Raising a lower bound with T1 and T2 operators, a few at a time: 8 electrons in 7 orbitals of uracil with its C4–H10 bond stretched to 1.25 Å

Uracil (C₄H₄N₂O₂, SMILES O=c1cc[nH]c(=O)[nH]1, with its heavy atoms numbered from the left), with its C4–H10 bond stretched from 1.08 to 1.25 Å. Bond lengths in Å: C3–C4 1.34; C4–N5 1.36. We keep 8 electrons in 7 localized RHF/6-31G orbitals, and freeze the other 50. Filled in the mean field: 1 = σ(C4–N5), 2 = σ(C4–H10), 3 = p(N5), 4 = π(C3–C4). Empty: 5 = π*(C3–C4), 6 = σ*(C4–H10), 7 = σ*(C4–N5).

Let a_p and b_p remove an up and a down electron from orbital p, and E_pq = a_p†a_q + b_p†b_q. Then H = Σ h_pq E_pq + ½ Σ (pq|rs) (E_pq E_rs − δ_qr E_ps) is defined by these rounded integrals, with h_pq = h_qp and (pq|rs) = (qp|rs) = (rs|pq). Any others are set to zero. That can drop small repulsion integrals, apart from their mean field, which we add to h. With that and the rounding, this H is only a model of the active space. Energies are in millihartree.
h11 = −4285, h22 = −3306, h33 = −3230, h44 = −2718, h55 = −2752, h66 = −2603, h77 = −3107, h12 = −127, h16 = −2, h17 = 14, h26 = −443, h27 = −109, h34 = −216, h35 = −24, h45 = 460, h67 = −44
(11|11) = 785, (11|22) = 391, (11|33) = 547, (11|44) = 337, (11|55) = 429, (11|66) = 393, (11|77) = 706, (22|22) = 643, (22|33) = 274, (22|44) = 331, (22|55) = 400, (22|66) = 612, (22|77) = 423, (33|33) = 585, (33|44) = 256, (33|55) = 323, (33|66) = 271, (33|77) = 511, (44|44) = 440, (44|55) = 437, (44|66) = 326, (44|77) = 358, (55|55) = 485, (55|66) = 395, (55|77) = 455, (66|66) = 629, (66|77) = 427, (77|77) = 696
(12|12) = 13, (13|13) = 54, (14|14) = 10, (15|15) = 17, (16|16) = 15, (17|17) = 168, (24|24) = 14, (25|25) = 28, (26|26) = 163, (27|27) = 22, (35|35) = 43, (37|37) = 24, (45|45) = 122, (47|47) = 11, (56|56) = 20, (57|57) = 28, (67|67) = 24
(11|12) = 11, (11|16) = −14, (11|17) = −56, (11|26) = 104, (11|27) = 36, (11|34) = 37, (11|35) = 34, (11|45) = −102, (11|67) = 13, (22|12) = 17, (22|16) = 27, (22|17) = 80, (22|26) = 16, (22|34) = 32, (22|35) = −36, (22|45) = −101, (33|16) = −13, (33|17) = −117, (33|26) = 49, (33|27) = 25, (33|34) = 11, (33|35) = 89, (33|45) = −54, (33|67) = 13, (44|17) = 58, (44|26) = 71, (44|35) = −45, (44|45) = 25, (44|67) = −19, (55|17) = 65, (55|26) = 101, (55|34) = 19, (55|35) = −39, (55|45) = −31, (55|67) = −12, (66|12) = 11, (66|16) = 23, (66|17) = 83, (66|34) = 31, (66|35) = −35, (66|45) = −98, (77|16) = −12, (77|17) = −21, (77|26) = 119, (77|27) = 24, (77|34) = 35, (77|35) = 23, (77|45) = −108
(12|16) = 12, (12|17) = 12, (12|26) = 13, (12|27) = 14, (12|45) = −10, (12|67) = 13, (13|14) = 13, (13|25) = −11, (13|37) = −25, (13|47) = 10, (13|57) = −26, (14|15) = −11, (14|47) = 10, (14|57) = −15, (15|25) = 11, (15|37) = −11, (15|47) = −12, (15|57) = 17, (16|17) = 10, (16|27) = 12, (16|67) = 15, (17|26) = 39, (17|34) = 13, (17|35) = −63, (17|45) = −31, (17|67) = −13, (24|25) = −19, (24|46) = 10, (24|56) = −15, (25|46) = −14, (25|56) = 22, (25|57) = 13, (26|34) = 12, (26|35) = −14, (26|45) = −38, (27|67) = 20, (34|45) = −30, (46|56) = −13, (47|57) = −16, (56|57) = 10

E₀ is the lowest energy of this finite-basis H for 8 electrons with total spin 0. ⟨H⟩ is linear in the moments γ_pq = ⟨E_pq⟩ and Γ(pq|rs) = ⟨E_pq E_rs⟩ − δ_qr γ_ps, the spin-free one- and two-electron reduced density matrices (RDMs). As H is real, we can take the state to be real, with γ_pq = γ_qp and Γ(pq|rs) = Γ(rs|pq) = Γ(qp|sr). Minimizing ⟨H⟩ over all values of the moments that meet a chosen set of necessary conditions is a semidefinite program, and gives a lower bound (the variational 2-RDM method, or bootstrap).

Our operators are the excitations E_pq, the triplet excitations M_pq = √6 b_p†a_q, the singlet pairs S_pq = b_q a_p + b_p a_q, the triplet pairs T_pq = √6 a_q a_p, the hole pairs S† and T†, and c_p = √2 a_p and c†. The square roots only clear fractions. Averaging a state over all directions of its spin leaves γ and Γ unchanged, so we always do so, for trial states too. Then γ and Γ determine the averages of our operators' products, through ⟨a_p†a_q⟩ = γ_pq/2, ⟨a_p†b_r†b_s a_q⟩ = [2Γ(pq|rs) + Γ(ps|rq)]/6 and ⟨a_p†a_r†a_s a_q⟩ = [Γ(pq|rs) − Γ(ps|rq)]/6, and the same with a and b exchanged.

The N-representability conditions that we impose are:
- Sum rules, two for the number of electrons and one for the total spin: Σ γ_pp = 8, Σ_r Γ(pq|rr) = 7γ_pq and Σ_r Γ(pr|rq) = −2γ_pq.
- The square O†O has ⟨O†O⟩ ≥ 0 for every real combination O of the operators in a chosen basis, so that their moment matrix ⟨A†B⟩ is positive semidefinite. It has a block for each type of operator, and the constant 1 counts as type E. Complete blocks give the P (S, T), Q (S†, T†) and G (E, M) conditions.

For a cubic operator O, the three-body terms cancel in the anticommutator {O†, O} = O†O + OO†, which we take as its square. So ⟨{O†, O}⟩ ≥ 0 is one more condition on the same moments (Erdahl). Cubic operators in the basis get blocks of their own, with entries ⟨{A†, B}⟩. The blocks Ec and Ma hold the products E_pq c_r (spin 1/2) and M_pq a_r (spin 3/2), and if complete they give the T2 condition. Sc and Ta hold S_pq c_r (spin 1/2) and T_pq a_r (spin 3/2), and give T1. Not all are independent, as S_pq c_r + S_qr c_p + S_rp c_q = 0. As in the T2′ condition, block Ec can also take linear operators L′ and L″, through ⟨(O + L′)†(O + L′) + (O + L″)(O + L″)†⟩ ≥ 0.

This H is small enough to diagonalize, so we do that first. To make a trial state, we take the main kets of the exact lowest state, and optimize and round their amplitudes. This trial state, which we don't normalize, gives an upper bound. In its kets, pq creates the singlet pair a_p†b_q† + a_q†b_p†, and pp creates a_p†b_p†.
ψ = 1000|11 22 33 44⟩ − 156|11 22 33 55⟩ − 114|11 33 44 66⟩ − 67|22 33 44 77⟩ − 33|11 22 44 55⟩ + 25|17 22 35 44⟩ − 22|11 24 33 56⟩ − 19|11 22 33 45⟩ + 19|11 33 55 66⟩ − 16|11 22 34 55⟩ − 15|11 22 35 44⟩ − 15|11 33 44 55⟩ − 13|11 22 44 77⟩ − 11|14 22 33 57⟩ + 11|22 33 55 77⟩ + 9|12 33 44 67⟩ − 8|11 33 44 77⟩ + 8|33 44 66 77⟩ + 7|11 26 35 44⟩ − 7|13 22 44 57⟩ − 7|17 26 33 44⟩ + 6|11 26 33 45⟩ − 6|12 33 44 66⟩ + 6|17 22 44 55⟩ − 6|22 33 44 55⟩ + 5|11 26 33 55⟩ + 5|12 33 44 55⟩ − 5|22 33 44 66⟩ − 5|22 33 44 67⟩ − 4|11 22 33 77⟩ + 4|11 44 55 66⟩ + 4|17 22 33 45⟩ − 3|11 26 33 44⟩ + 3|11 26 34 55⟩ − 3|12 33 44 77⟩ + 3|17 22 34 55⟩ − 3|17 35 44 66⟩ − 3|22 35 44 77⟩ + 3|22 44 55 77⟩ + 2|11 22 33 66⟩ + 2|11 22 55 77⟩ + 2|11 26 44 55⟩ − 2|11 27 35 44⟩ + 2|11 33 45 66⟩ + 2|11 35 44 66⟩ − 2|12 33 55 67⟩ + 2|24 33 56 77⟩ − |11 27 44 55⟩ + |11 34 55 66⟩ + |11 44 66 77⟩ + |13 44 57 66⟩ + |14 22 33 56⟩ + |14 33 57 66⟩ + |17 24 36 55⟩ + |17 26 33 55⟩ − |17 26 35 44⟩ − |17 33 45 66⟩ + |22 33 45 77⟩ − |26 35 44 77⟩ + |27 33 44 66⟩ − |33 55 66 77⟩
Its energy is U ≈ −16328.143, and its correlation energy, counted from its first ket, is 65. The orbitals hold 1.99, 1.97, 1.99, 1.95, 0.06, 0.03 and 0.01 electrons. By the gap we mean U minus the lower bound, and by a gain or loss a rise or fall of the lower bound. We also use E₀ to judge our progress and decide when to stop.

We start with every linear and quadratic operator in the basis. The bound is then −16334.24.

At each step we look for single operators or small groups that would rule out the current minimizer, and shortlist them, mainly by cheap estimates that use ψ. We try each candidate by solving again, and keep the one that raises the bound most per operator. Those that we show or work through are picked afterwards: the winner, and a sample that favours large gains and violations. Choices are made before rounding, and ties or very near ties are broken arbitrarily. Gains, losses and computed bounds follow from the rounded gaps, so a very small gain or loss shows as zero. Moments, matrix entries, weights and other diagnostics are each rounded from unrounded values, so they can disagree in the last digits, or show as zero when small. Numbers are computed in floating point unless they are called proved. Proved bounds are rounded outwards, and the windows between them come from the printed numbers, as do percentages. By the minimizer we mean the optimal moments, taken near their analytic centre if they aren't unique.

The dual solution is a certificate: it writes ⟨H⟩ as the bound plus nonnegative terms, such as weighted squares. A term's slack is its value in ψ, so the slacks add up to the gap and show where the bound, or ψ, falls short. In a tight certificate, an operator's square can therefore have a large weight only if the operator nearly annihilates ψ. A certificate's split into squares isn't unique, so squares that we quote in different places can come from different splits. If a square averages to −v at the minimizer, forcing it up to zero should raise the bound by about kv²/2, where k is its stiffness. A new operator often gains more than that, since it allows other squares too. One extra solve gives the stiffness of every square: 1/k = gᵀ(∇²Φ)⁻¹g, where g is the gradient of that average with respect to the independent moments, and Φ = −μ Σ log det is the interior-point solver's barrier, summed over the blocks and scalar inequalities, at the central path's point with μ = gap/200.

Step 1. The gap is 6.10. We try 28 candidates, and show 12.
Terms with most slack, taking at most one from each block: the square of E56 − 0.81 E42 + 0.37 E14 + 0.25 E24 + … with weight 41 has 0.9; the square of M55 + 0.99 M77 + 0.89 M33 − 0.74 M22 + … with weight 24 has 0.5.
(a) The minimizer has Γ(55|66) = 0.016 (0.005 in ψ). For A = E52c6,
⟨{A†, A}⟩ = 2γ55 + Γ(22|66) + 2Γ(25|52) − Γ(55|66) = −0.00053
So O = A has ⟨{O†, O}⟩ = −0.00053, against 0.0034 in ψ.
Adding E52c6 would give the enlarged matrix the lowest eigenvalue −0.00053, whose eigenvector's square has stiffness 4400, which suggests a gain of less than 0.01. It gains 0.00.
(b) The minimizer has Γ(24|56) = 0.036 (0.026 in ψ; coefficient −30 in ⟨H⟩, counting every term with this moment) and γ66 = 0.0329 (0.0295 in ψ). For A = S24c6 and B = S22c5,
⟨{A†, A}⟩ = 4 − 2γ22 − 2γ44 − 2γ66 + 2Γ(22|44) + Γ(22|66) + 2Γ(24|42) + Γ(44|66) = 0.003
⟨{A†, B}⟩ = 2Γ(24|56) = 0.072, ⟨{B†, B}⟩ = 8 − 8γ22 − 4γ55 + 4Γ(22|22) + 4Γ(22|55) = 0.32
So O = A − 0.2B has ⟨{O†, O}⟩ = −0.013, against 0.0028 in ψ.
Adding S22c5 and S24c6 would give eigenvalue −0.012 and stiffness 6700, so we expect 0.48. They gain 0.71, though neither helps alone.
Gains from other candidates: E32c6 → 0.02; E72c6 → 0.01; M12a6 → 0.01; M22a6 and M42a5 → 0.65; S22c5, S24c6 and S46c2 → 0.77; S27c1 → 0.01; S46c2 → 0.05; S46c5 → 0.01; T13a7 → 0.09; T24a6 → 0.03.
We keep S22c5 and S24c6.

Step 2. The gap is 5.39. We try 29 candidates, and show 7.
The off-diagonal moments that lower the minimizer's energy most, relative to ψ, are γ45 = −0.0342 (−0.0316 in ψ; coefficient 920 in ⟨H⟩), Γ(17|17) = −0.144 (−0.133 in ψ; coefficient 168 in ⟨H⟩), Γ(17|35) = 0.123 (0.110 in ψ; coefficient −126 in ⟨H⟩) and Γ(26|45) = 0.084 (0.066 in ψ; coefficient −76 in ⟨H⟩).
Gains from some candidates: E46c2 → 0.09; M22a6 and M42a5 → 0.23; S22c4 → 0.03; S46c2 → 0.06; S47c1 → 0.06; S56c2 → 0.25; S56c2 and S66c4 → 0.39.
A larger group can help where its members can't. So when progress is slow, we may also add many of a block's operators at once, and repeatedly drop those that the certificate needs least. Of the groups along the way that are small enough for one step (never over 14) and keep over 15% of the gain that the pruning starts with, we take the one that gains most per operator. Blocks that are hardly violated or lack fewer than four operators are left out. A dash means that the operators added gain too little to be worth pruning, or that pruning left no such group. In blocks Ec, Ma and Sc the pruning starts from only 64 of the missing operators.
block | lowest eigenvalue if complete | missing operators | gain from all | group left by pruning | its gain | per operator
Ec | −0.029 | 357 | 5.14 | – | – | –
Ma | −0.022 | 147 | 4.03 | M14a5, M22a6, M42a5 | 0.44 | 0.15
Sc | −0.027 | 145 | 3.92 | S11c7, S12c6, S22c7, S55c6, S56c2, S66c2, S66c4, S66c7 | 0.80 | 0.10
Ta | −0.0072 | 35 | 0.37 | – | – | –
We keep S56c2, which takes three electrons from σ(C4–H10), π*(C3–C4) and σ*(C4–H10).

Step 3. The gap is 5.14. We try 48 candidates, and show 8.
The minimizer has γ55 = 0.064 (0.059 in ψ) and Γ(56|65) = −0.003 (0.001 in ψ; coefficient 20 in ⟨H⟩). For A = S56c2 and B = S66c4,
⟨{A†, A}⟩ = 4 − 2γ22 − 2γ55 − 2γ66 + Γ(22|55) + Γ(22|66) + 2Γ(55|66) + 2Γ(56|65) = 0.007
⟨{A†, B}⟩ = 2Γ(24|56) = 0.068, ⟨{B†, B}⟩ = 8 − 4γ44 − 8γ66 + 4Γ(44|66) + 4Γ(66|66) = 0.29
So O = A − 0.2B has ⟨{O†, O}⟩ = −0.0086, against 0.0017 in ψ.
Adding S66c4 would give eigenvalue −0.0088 and stiffness 3600, so we expect 0.14. It gains 0.14.
Other candidates:
add | lowest eigenvector of the enlarged matrix | eigenvalue −v | eigenvector's square in ψ | k | kv²/2 | gain
E46c2 | E46c2 | −0.0043 | 0.0033 | 4000 | 0.04 | 0.05
E51c7 | E51c7 | −0.0016 | 0.0035 | 5800 | 0.01 | 0.01
M22a4 | M22a4 | −0.0010 | 0.0041 | 21000 | 0.01 | 0.02
M42a6 | M42a6 | −0.0052 | 0.0024 | 5200 | 0.07 | 0.08
S14c7 | 0.8 S24c6 + 0.5 S14c7 + 0.2 S56c2 − 0.2 S22c5 | −0.0015 | 0.0036 | 48000 | 0.05 | 0.12
S27c6, S66c1, S67c2 | 0.8 S67c2 − 0.6 S27c6 + 0.2 S66c1 | −0.0053 | 0.0050 | 2500 | 0.04 | 0.04
T13a7 | T13a7 | −0.0023 | 0.0017 | 17000 | 0.04 | 0.06
We keep S66c4, which takes three electrons from π(C3–C4) and σ*(C4–H10). The new certificate has S66c4 in the square of S56c2 + 0.61 S24c6 − 0.19 S66c4 − 0.17 S22c5, with weight 29, and its cross terms with S66c4 supply −22 of the coefficient −30 of Γ(24|56) in ⟨H⟩.

Step 4. The gap is 5.00. We try 48 candidates, and show 7.
(a) The minimizer has Γ(24|56) = 0.032 (0.026 in ψ; coefficient −30 in ⟨H⟩). For A = S24c6, B = S14c7 and C = S22c5,
⟨{A†, A}⟩ = 4 − 2γ22 − 2γ44 − 2γ66 + 2Γ(22|44) + Γ(22|66) + 2Γ(24|42) + Γ(44|66) = 0.0134
⟨{A†, B}⟩ = Γ(12|76) = −0.0035, ⟨{B†, B}⟩ = 4 − 2γ11 − 2γ44 − 2γ77 + 2Γ(11|44) + Γ(11|77) + 2Γ(14|41) + Γ(44|77) = 0.0054
⟨{A†, C}⟩ = 2Γ(24|56) = 0.0633, ⟨{B†, C}⟩ = 0, ⟨{C†, C}⟩ = 8 − 8γ22 − 4γ55 + 4Γ(22|22) + 4Γ(22|55) = 0.312
So O = A + 0.5B − 0.2C has ⟨{O†, O}⟩ = −0.0016, against 0.0042 in ψ.
Adding S14c7 would give eigenvalue −0.0016 and stiffness 50000, so we expect 0.06. It gains 0.12.
(b) For A = E46c2,
⟨{A†, A}⟩ = 2γ44 − Γ(22|44) + Γ(22|66) + 2Γ(46|64) = −0.0026
So O = A has ⟨{O†, O}⟩ = −0.0026, against 0.0033 in ψ.
Adding E46c2 would give eigenvalue −0.0026 and stiffness 4500, so we expect 0.02. It gains 0.02.
Gains from other candidates: S11c7 and S22c7 → 0.06; S11c7 and S26c1 → 0.10; S46c2 → 0.03; S57c1 → 0.03; T13a7 → 0.09.
We keep S14c7, which takes three electrons from σ(C4–N5), π(C3–C4) and σ*(C4–N5). Since S14c7 takes an electron from the nearly empty σ*(C4–N5), and its adjoint puts an electron into the nearly full σ(C4–N5), both nearly annihilate ψ, and its square averages to only 0.0077 there. The new certificate has S14c7 in the square of S24c6 + 0.4 S56c2 + 0.32 S14c7 − 0.04 S66c4 + …, with weight 92, and its cross terms with S14c7 supply 5.2 of the coefficient 30 of Γ(16|76) in ⟨H⟩.

Step 5. The gap is 4.88. We try 48 candidates, and show 8.
Slack in each block or other part of the certificate, leaving out any that rounds to zero: E 2.15, M 1.06, S 0.34, S† 0.66, T† 0.34, Sc 0.33.
For A = M22a4 and B = M24a6,
⟨{A†, A}⟩ = 3γ22 − 3Γ(22|22) − Γ(22|44) − 2Γ(24|42) = −0.0012
⟨{A†, B}⟩ = 3Γ(22|26) + Γ(24|46) − Γ(26|44) = −0.013, ⟨{B†, B}⟩ = 3γ22 − 2Γ(22|44) − 2Γ(22|66) − Γ(24|42) − Γ(26|62) + Γ(44|66) − Γ(46|64) = 0.22
So O = A + 0.1B has ⟨{O†, O}⟩ = −0.0016, against 0.0047 in ψ.
Adding M22a4 and M24a6 would give eigenvalue −0.0019 and stiffness 19000, so we expect 0.03. They gain 0.05, and separately they gain 0.02 and 0.00.
Other candidates:
add | eigenvector | −v | in ψ | k | kv²/2 | gain
E46c2 | E46c2 | −0.0026 | 0.0033 | 4500 | 0.02 | 0.02
M22a4, M24a7 | M22a4 − 0.1 M24a7 | −0.0028 | 0.0055 | 9400 | 0.04 | 0.05
M22a4, M41a2 | M22a4 − 0.2 M41a2 | −0.0050 | 0.0061 | 11000 | 0.14 | 0.18
M42a6 | M42a6 | −0.0015 | 0.0024 | 6800 | 0.01 | 0.01
S11c7, S16c2, S22c7 | 0.9 S11c7 + 0.5 S16c2 − 0.2 S22c7 | −0.0051 | 0.0043 | 7000 | 0.09 | 0.11
S26c5 | 0.7 S26c5 + 0.6 S56c2 − 0.4 S24c6 − 0.09 S14c7 + … | −0.0010 | 0.0012 | 9700 | <0.01 | 0.01
T13a7 | T13a7 | −0.0025 | 0.0017 | 18000 | 0.06 | 0.07
We keep M22a4 and M41a2. Since M41a2 puts an electron into the nearly full π(C3–C4), and its adjoint puts an electron into the nearly full σ(C4–N5), both nearly annihilate ψ, and its square averages to only 0.14 there. The new certificate has M41a2 in the square of M22a4 − 0.12 M41a2, with weight 67.

Step 6. The gap is 4.70. We try 31 candidates, and show 8.
The minimizer has Γ(24|56) = 0.030 (0.026 in ψ; coefficient −30 in ⟨H⟩) and Γ(26|62) = 0.0017 (0.0001 in ψ; coefficient 163 in ⟨H⟩). For A = M22a6, B = M14a5 and C = M42a5,
⟨{A†, A}⟩ = 3γ22 − 3Γ(22|22) − Γ(22|66) − 2Γ(26|62) = 0.0022
⟨{A†, B}⟩ = 0, ⟨{B†, B}⟩ = 3γ11 − 2Γ(11|44) − 2Γ(11|55) − Γ(14|41) − Γ(15|51) + Γ(44|55) − Γ(45|54) = 0.008
⟨{A†, C}⟩ = −2Γ(24|56) − Γ(26|54) = −0.037, ⟨{B†, C}⟩ = −3Γ(14|24) = −0.017, ⟨{C†, C}⟩ = 3γ44 − 2Γ(22|44) + Γ(22|55) − Γ(24|42) − Γ(25|52) − 2Γ(44|55) − Γ(45|54) = 0.21
So O = A + 0.3B + 0.2C has ⟨{O†, O}⟩ = −0.0055, against 0.0022 in ψ.
Adding M14a5, M22a6 and M42a5 would give eigenvalue −0.0046 and stiffness 12000, so we expect 0.13. They gain 0.14, though none of them helps alone.
Other candidates:
add | eigenvector | −v | in ψ | k | kv²/2 | gain
E46c2 | E46c2 | −0.0014 | 0.0033 | 4100 | <0.01 | 0.01
M24a6, M42a6 | 0.9 M42a6 + 0.5 M22a4 + 0.1 M24a6 − 0.08 M41a2 | −0.0057 | 0.0030 | 4000 | 0.06 | 0.12
M64a6 | 0.9 M22a4 − 0.4 M64a6 − 0.1 M41a2 | −0.0029 | 0.0031 | 33000 | 0.14 | 0.19
S13c7 | 0.7 S24c6 + 0.5 S14c7 − 0.4 S13c7 + 0.2 S56c2 + … | −0.00070 | 0.0032 | 38000 | 0.01 | 0.05
S25c6 | 0.9 S25c6 − 0.3 S56c2 + 0.1 S66c4 + 0.05 S24c6 + … | −0.0053 | 0.0011 | 2600 | 0.04 | 0.05
T12a7 | T12a7 | −0.0017 | 0.0021 | 2800 | <0.01 | 0.01
T13a7 | T13a7 | −0.0021 | 0.0017 | 17000 | 0.04 | 0.05
We keep M64a6, which takes two electrons from π(C3–C4) and σ*(C4–H10) and puts one into σ*(C4–H10).

At step 4 we also tried adding many operators at once and pruning them, but got no better small group. With 8 operators added, the bound is −16332.65 and the gap is 4.51. We stop here, after trying two more steps and undoing them, because they gain little per operator. The first one's best candidate, M41a7, M51a7, M53a7, M54a7, M62a7, M71a7 and M72a6, found by adding many operators at once and pruning them, would gain 0.39, which is only 0.056 per operator.

To judge what completing one block would gain, we can add up kv²/2 over the negative eigenvectors that it would have at the last minimizer:
block | lowest eigenvalue | Σ kv²/2 | gain
Ma | −0.017 | 4.4 | 3.15
Sc | −0.021 | 2.9 | 3.04
Ta | −0.0050 | 0.21 | 0.21
Completing every cubic block would leave a gap of 0.247.

To see which of the first 5 choices still matter, we take each out of the final basis in turn:
operators | gain when added | loss if removed now
S22c5, S24c6 | 0.71 | 1.19
S56c2 | 0.25 | 0.29
S66c4 | 0.14 | 0.11
S14c7 | 0.12 | 0.15
M22a4, M41a2 | 0.18 | 0.37

A cheaper search takes the candidate with the highest score per operator at each step, without trying the others. Let −v be the lowest eigenvalue that the candidate's block would have at the minimizer, and s the average in ψ of that eigenvector's square. To offset the factors √6, we divide the violations in blocks Ma and Ta by 1.5 before comparing them. From the same start, each score picks up to 8 operators, and stops sooner if it finds no candidate that fits. These are its picks, and the gap after each:
By the violation v: S22c5 and S24c6 → 5.39; E46c2 → 5.30; S56c2 and S66c4 → 4.98; S11c7 and S26c1 → 4.88; S33c7 → 4.79.
By the relative violation v/(v + s): T24a6 → 6.07; T25a6 → 6.01; T12a7 → 5.99; S46c2 → 5.96; S22c5 → 5.92; S24c6 → 5.24; M42a6 → 5.15; T13a7 → 5.05.
By their product v²/(v + s): S22c5, S24c6 and S46c2 → 5.33; S56c2 and S66c4 → 4.97; S11c7 and S26c1 → 4.87; S33c7 → 4.77.
By the estimate kv²/2, capped at gap × v/(v + s): M22a6 and M42a5 → 5.45; E42c2 and E56c2 → 5.11; M12a7 → 4.94; M14a5 → 4.74; S11c6 and S22c6 → 4.49.
The search above left 4.51 after 8 operators.

The sum-of-squares certificate for the conditions that we chose, rounded to rational numbers and verified in exact arithmetic, proves E₀ ≥ −16332.66. These are some of its main squares:
weight | operator | slack
541 | E17 + 0.29 E66 + 0.29 E22 − 0.94 + … | 0.29
250 | E26 − 0.34 E66 − 0.32 E22 + 0.3 + … | 0.20
137 | S22† + 0.12 S66† + 0.1 S11† + 0.07 S17† + … | 0.16
117 | E22 + 0.99 E66 + 0.22 E12 − 2.17 + … | 0.22
98 | S24c6 + 0.34 S14c7 + 0.32 S56c2 − 0.22 S22c5 + … | 0.32
18 | S56c2 − 0.21 S66c4 + 0.07 S14c7 − 0.06 S22c5 | 0.03
The sum E22 + E66 counts the electrons in σ(C4–H10) and σ*(C4–H10) together, and that number fluctuates much less than its parts: its variance is 0.0014 in ψ, against 0.054 for E66 alone.
To see why S22† and S66† go together, note that S22†|11 33 44 66⟩ = S66†|11 22 33 44⟩. These kets have amplitudes −114 and 1000 in ψ, so they cancel in S22† + 0.11 S66†. Its square averages to 0.0012 in ψ, against 0.052 for S22† alone.
The sum E22 + E66 counts the electrons in σ(C4–H10) and σ*(C4–H10) together, and that number fluctuates much less than its parts: its variance is 0.0014 in ψ, against 0.055 for E22 alone.

With the trial state, we have proved −16332.66 ≤ E₀ ≤ −16328.14, a window of 4.52, or 7.0% of ψ's correlation energy. Our earlier diagonalization gave E₀ ≈ −16328.28, so the lower bound is off by 4.38 and the upper by 0.14.